Young-diagram inequalities for the SU(3) tetramerized chain

For each n ∈ ℤ, the sites aₙ, bₙ, cₙ and dₙ have three states (colours), P swaps two sites, and

H = Σₙ [P(aₙ, bₙ) + P(bₙ, cₙ) + P(cₙ, dₙ) + 2 P(dₙ, aₙ₊₁)].

Bound the ground-state energy per cell, e, in exact rationals.

Bounds and percentage ranges are rounded outwards (lower ends down, upper ends up), but values after ≈ are rounded to the nearest. The gap and percentages come from the printed bounds.

Averaged over n, let x = ⟨P(aₙ, bₙ) + P(cₙ, dₙ)⟩/2, y = ⟨P(bₙ, cₙ)⟩ and z = ⟨P(dₙ, aₙ₊₁)⟩, so that e = 2x + y + 2z. A block here is two groups of sites, with one coupling inside each and one between them. The sum P(A) of all swaps in a group equals Σ(column − row) over the boxes of its Young diagram, which has at most three rows and is written by row lengths. The swaps across are P(A; B) = P(A ∪ B) − P(A) − P(B), and α⊗β → γ gives the diagrams of A, B and A ∪ B. A block's lowest level, averaged over its images under the lattice's symmetries, is a linear inequality on the means, and a linear program combines these.

Single bonds give x ≥ −1, y ≥ −1 and z ≥ −1, so e ≥ −2 − 1 − 2 = −5. Such blocks of three, four, five or six gain nothing in x, y and z alone.

Bring in the uncoupled p = ⟨P(cₙ, aₙ₊₁) + P(dₙ, bₙ₊₁)⟩/2, which must cancel in the end:
- 2P(c₁, a₂; d₁) − P(c₁, a₂) is least for [11]⊗[1] → [111], at 2(−3 + 1) − (−1) = −3, tied with [2]⊗[1] → [21], so 2x + 2z − p ≥ −3.
- P(c₁, b₂; d₁, a₂) is least for [11]⊗[2] → [211], at −2 + 1 − 1 = −2, tied with [2]⊗[11] → [211] and [2]⊗[2] → [22], so x + p ≥ −1.
Then e = (2/3)(2x + 2z − p) + (2/3)(x + p) + y + (2/3)z ≥ −2 − 2/3 − 1 − 2/3 = −13/3 ≈ −4.3333. An optimal point is x = −2/3, y = −1, z = −1, p = −1/3.

Bring in the uncoupled q = ⟨P(aₙ, cₙ) + P(bₙ, dₙ)⟩/2, which must cancel in the end:
- 2P(a₁, c₁; b₁) − P(a₁, c₁) is least for [11]⊗[1] → [111], at 2(−3 + 1) − (−1) = −3, tied with [2]⊗[1] → [21], so 2x + 2y − q ≥ −3.
- P(b₁, a₂; c₁, d₁) is least for [11]⊗[2] → [211], at −2 + 1 − 1 = −2, tied with [2]⊗[11] → [211] and [2]⊗[2] → [22], so y + z + p + q ≥ −2.
Then e = (1/3)(2x + 2y − q) + (5/9)(2x + 2z − p) + (2/9)(x + p) + (1/3)(y + z + p + q) + (5/9)z ≥ −1 − 5/3 − 2/9 − 2/3 − 5/9 = −37/9 ≈ −4.1111. An optimal point is x = −2/3, y = −7/9, z = −1, p = −1/3, q = 1/9.

All two-group blocks of up to six among seven consecutive sites (ordered a₁, b₁, c₁, d₁, a₂, …), with 15 unknowns, give e ≥ −45/11 ≈ −4.0909 from 7 inequalities, a separate certificate that is not printed. The uncoupled p and q were picked with hindsight, by trying subsets of the means in this program's certificate.

From above, take products of antisymmetrized blocks. A swap is −1 inside one, and between blocks its mean is the chance of equal colours. Periods of 1, 2 and 3 cells were searched.
- Single sites, repeated every cell: give colour 1 to a₁, c₁ and colour 2 to b₁, d₁. Then x = 0, y = 0 and z = 0, so e ≤ 0.
- Pairs, repeated every cell: antisymmetrize b₁c₁ in colours {1, 2} and d₁a₂ in colours {1, 3}. Then x = 1/4, y = −1 and z = −1, so e ≤ −5/2 = −2.5.
- Up to three sites, repeated every two cells: antisymmetrize b₁c₁ in colours {1, 2}, d₁a₂b₂ in a singlet and c₂d₂a₃ in a singlet. Then x = (2×1/3 − 2×1)/4 = −1/3, y = (−1 + 1/3)/2 = −1/3 and z = −1, so e ≤ −3.

Numerically, weighted clusters of 9 sites certify e ≥ −3.749 (0.5 s for the best cluster tried), and a matrix-product state of bond dimension 32 certifies e ≤ −3.630 (3 s). The gap between the rational bounds −45/11 (from all two-group blocks) and −3 is 1.09, about 21% of the best upper bound's depth below the infinite-temperature energy of 5/3. By the numerical bounds, the rational lower bound's own error is 31 to 43% of that gap.

The matrix-product state has x = −0.583, y = −0.672, z = −0.896, p = −0.125 and q = 0.220 (uncertified). Its excess over −37/9 is the sum of each inequality's slack times its multiplier:

inequality | slack | multiplier | product
2x + 2y − q ≥ −3 | 0.270 | 1/3 | 0.090
2x + 2z − p ≥ −3 | 0.167 | 5/9 | 0.093
x + p ≥ −1 | 0.292 | 2/9 | 0.065
y + z + p + q ≥ −2 | 0.527 | 1/3 | 0.176
z ≥ −1 | 0.104 | 5/9 | 0.058

These products, from the rounded means, add up to 0.482.